Weighted clusters for the spin-1/2 ring-exchange model on the Cairo pentagonal lattice with the diagonals of its pentagons, J = (0.3, 0.5, 0.3, 1, 0.5), K = 0.3

Spins 1/2 sit on the infinite Cairo pentagonal lattice with the diagonals of its pentagons. Its 2D cell has six sites (A1, A2, B1 to B4), and B3(0,1) is B3 shifted by (0,1) cells. Each cell's 30 bonds form five symmetry classes:
class 1, J₁ = 0.3: A1–B1, A1–B2, A1–B3(0,1), A1–B4(1,0), A2–B1(−1,0), A2–B2, A2–B3, A2–B4(0,−1) (making a connected net)
class 2, J₂ = 0.5: B1–B3, B2–B4 (making dimers)
class 3, J₃ = 0.3: A1–A2, A1–A2(1,0), A1–A2(0,1), A1–A2(1,1) (diagonals, making a connected net)
class 4, J₄ = 1: B1–B2, B1–B2(1,0), B1–B4(1,0), B1–B4(1,−1), B2–B3, B2–B3(0,1), B3–B4(0,−1), B3–B4(1,−1) (diagonals, making a connected net)
class 5, J₅ = 0.5: A1–B1(0,1), A1–B2(1,0), A1–B3, A1–B4, A2–B1, A2–B2(0,−1), A2–B3(−1,0), A2–B4 (diagonals, making a connected net)
H = Σ J Sᵢ·Sⱼ + K Σ R counts each bond once, with K = 0.3 and ħ = 1. Each cell has a term R on the rings A1–A2(0,1)–A1(0,1)–A2(1,1) and A1–A2(1,0)–A1(1,0)–A2(1,1). It is the cyclic permutation of the four spins plus its inverse. Bound the ground-state energy per site, e.

Bounds are rounded outwards (lower ones down, upper ones up). Gaps and percentages come from the printed numbers.

Let c₁, c₂, c₃, c₄, c₅ be the means of ⟨S·S⟩ over each class and r that of ⟨R⟩ over the rings. Then e = 0.4 c₁ + (1/6)c₂ + 0.2 c₃ + (4/3)c₄ + (2/3)c₅ + 0.1 r. One bond has S·S = −3/4, 1/4 at total spin 0, 1, with levels −0.225, 0.075 in classes 1 and 3; −0.375, 0.125 in classes 2 and 5; −0.75, 0.25 in class 4. R lies between −2 and 2. Term by term, e ≥ −2 × 0.225 − (5/3) × 0.375 − (4/3) × 0.75 − (1/3) × 0.6 = −2.2750.

Any state bounds e from above. These repeat a unit along the given cell vectors, perhaps with commuting or disjoint gates on top, so that interval arithmetic can evaluate them on the infinite lattice.
optimized unit | repeated by | e ≤
twelve unentangled spins | (1,1) (1,−1) | −0.3438
one 16-site and one 8-site cluster | (2,0) (0,2) | −0.4878
one 12-site cluster joined by three 4-site gates | (1,0) (0,2) | −0.5175

For Anderson's cluster bound, spread one cell's total couplings, 2.4 for c₁, 1 for c₂, 1.2 for c₃, 8 for c₄, 4 for c₅ and 0.6 for r, over the matching terms in a cluster, to make an operator W. Averaged over its symmetry copies, ⟨W⟩ = 6e in the ground state, so e ≥ λ/6 for its lowest eigenvalue λ. The weights can be tuned, and other terms added with weights that cancel over equivalent places, since neither changes that average. These are five of 36 clusters tried with tuned weights, each the best trade-off of bound and simplicity in its size range, except IV, picked as a weaker contrast:
I, B1 with eight of its nine neighbours: B1, A1, A2(1,0), B2(1,0), B4(1,0), A2, A1(0,−1), B2, B4(1,−1)
II, B1 with eight of its nine neighbours and two further sites: B1, A1, A2(1,0), B2(1,0), B4(1,0), A2, A1(0,−1), B2, B4(1,−1), A1(1,0), A2(1,1)
III, B1 with its nine neighbours and two further sites: B1, B3, A1, A2(1,0), A2, A1(0,−1), B2, B4(1,−1), B2(1,0), B4(1,0), A1(1,0), A2(1,1)
IV, a triangle with ten of its 17 neighbours: A1, A2, B2, B1, B3, A1(0,−1), A2(1,0), B4(1,0), B4(0,−1), B2(1,0), B2(0,−1), A1(−1,0), A2(0,1)
V, a class-2 bond with its ten neighbours and four further sites: B1, B3, B2, B4(1,−1), A1, A2, A1(0,−1), A2(1,0), B2(1,0), B2(0,−1), B4(1,0), B4(0,−1), A1(1,0), A2(0,−1), A1(−1,−1), A2(1,1)

The table has certified lower bounds on e, with the number of free weights in brackets. The gap is from a row's best bound to the best trial state's energy, relative to 0.5425, that state's depth below the infinite-temperature energy 0.025.
cluster | sites | bonds by class | equal weights | tuned weights | added pair terms | added four-site terms | gap | seconds
I | 9 | 8+1+4+4+4 | −0.8397 | −0.7350 (7) | −0.7330 (8) | −0.7318 (21) | 40% | 0.3
II | 11 | 10+1+7+4+6 | −0.7804 | −0.7184 (12) | −0.7080 (16) | −0.6971 (75) | 33% | 3
III | 12 | 12+2+7+6+8 | −0.8023 | −0.7123 (16) | −0.7037 (20) | not run | 34% | 1
IV | 13 | 10+3+7+6+10 | −0.7887 | −0.7422 (16) | −0.7379 (24) | not run | 41% | 2
V | 16 | 16+3+10+8+12 | −0.7597 | −0.6846 (11) | −0.6801 (14) | not run | 30% | 18
On V, tuned weights close 31% of the gap from −0.7597 and added pair terms 1.9%. The 11 sites of II beat the 13 of IV by 0.0408.

Number the sites of V from 1 to 16. Each row's terms share its weight evenly.
for | terms | equal weight | mean in a ground state of that W | tuned weight
c₁ | 1–5, 1–8, 2–6, 2–7 | 0.6 | 0.104 | 1.141
c₁ | 3–5, 3–6, 4–7, 4–8 | 0.6 | −0.127 | 1.222
c₁ | 5–11, 6–12, 7–10, 8–9 | 0.6 | −0.185 | 0.164
c₁ | 9–13, 10–14, 11–16, 12–15 | 0.6 | −0.220 | −0.127
c₂ | 1–2 | 1/3 | 0.139 | 0.124
c₂ | 9–11, 10–12 | 2/3 | 0.246 | 0.876
c₃ | 5–6, 7–8 | 0.24 | −0.021 | 0.353
c₃ | 5–8, 6–7 | 0.24 | −0.291 | 0.379
c₃ | 5–16, 6–15, 7–14, 8–13 | 0.48 | −0.212 | 0.546
c₃ | 13–16, 14–15 | 0.24 | −0.195 | −0.078
c₄ | 1–3, 1–4, 2–3, 2–4 | 4 | −0.355 | 4.03
c₄ | 1–9, 1–11, 2–10, 2–12 | 4 | −0.356 | 3.97
c₅ | 1–6, 1–7, 2–5, 2–8 | 4/3 | 0.038 | 2.777
c₅ | 5–9, 6–10, 7–12, 8–11 | 4/3 | −0.198 | 1.142
c₅ | 9–16, 10–15, 11–13, 12–14 | 4/3 | −0.259 | 0.081
r | 7–6–5–8 | 0.2 | −0.793 | 0.299
r | 5–8–13–16, 15–14–7–6 | 0.4 | −1.814 | 0.301
Equal weights let c₅ be −0.259 on 9–16 but 0.038 on the equivalent 1–6. Tuning gives these two terms the weights 0.020 and 0.69, and both means become −0.083 in a mixture of the tuned W's lowest states. For total Sᶻ = 0, 1, 2, 3, 4, W's lowest levels are −4.1075, −4.1075, −4.1075, −4.0944, −3.8793, and no other sector goes below the least of them. With these rounded weights, interval Cholesky factorization proves W ≥ −4.1076, so e ≥ −0.6846.

That optimum still tells apart operators that the lattice makes equivalent. Added terms equalize the set below, the best of up to four tried, using one of the three further free weights.
added terms | mean beforehand | weight
S·S on 3–15, 3–16, 4–13, 4–14 | −0.033 | −0.63
S·S on 5–12, 6–11, 7–9, 8–10 | 0.054 | 0.63
The 17 earlier weights are now 1.14, 0.79, 0.27, 0.2, 0.12, 0.88, 0.37, 0.29, 0.62, −0.08, 4.06, 3.94, 2.77, 0.96, 0.27, 0.3, 0.3. With this rounding, W ≥ −4.0822, so e ≥ −0.6804, a gain of 0.0042. The table's −0.6801 comes from a separate certificate, with all 14 free weights tuned to seven decimals.

The best lower bound is the table's entry for V with added pair terms, whose certificate isn't printed. So −0.6801 ≤ e ≤ −0.5175, which is 0.1737 to 0.3363 below the unentangled state's −0.3438.
uncertified mean | optimum of cluster V | best trial state | difference × coefficient in e
c₁ | 0.0021 | −0.0028 | −0.0020
c₂ | 0.1619 | 0.1874 | 0.0043
c₃ | −0.1764 | −0.1532 | 0.0046
c₄ | −0.3455 | −0.3225 | 0.0307
c₅ | −0.0742 | −0.0269 | 0.0315
r | −1.6253 | −0.6905 | 0.0935
The last column adds up to 0.1626, which is cluster V's gap.

Retuning cluster III, without added terms, at other values of K gives these bounds, beside some of its uncertified means:
K | e ≥ | r
−0.3 | −0.6866 | 1.33
−0.1 | −0.6022 | 1.19
0.1 | −0.5968 | −1.51
0.5 | −0.8387 | −1.93
0.7 | −0.9683 | −1.96
1.1 | −1.2308 | −1.98
Used as a trial state at another K, the original ground state has energy e + ((1/3)r)(K − 0.3), which can't be below that row's bound. Since e ≤ −0.5175, K = −0.1 gives r ≤ (−0.6022 + 0.5175)/(−2/15) ≤ 0.636.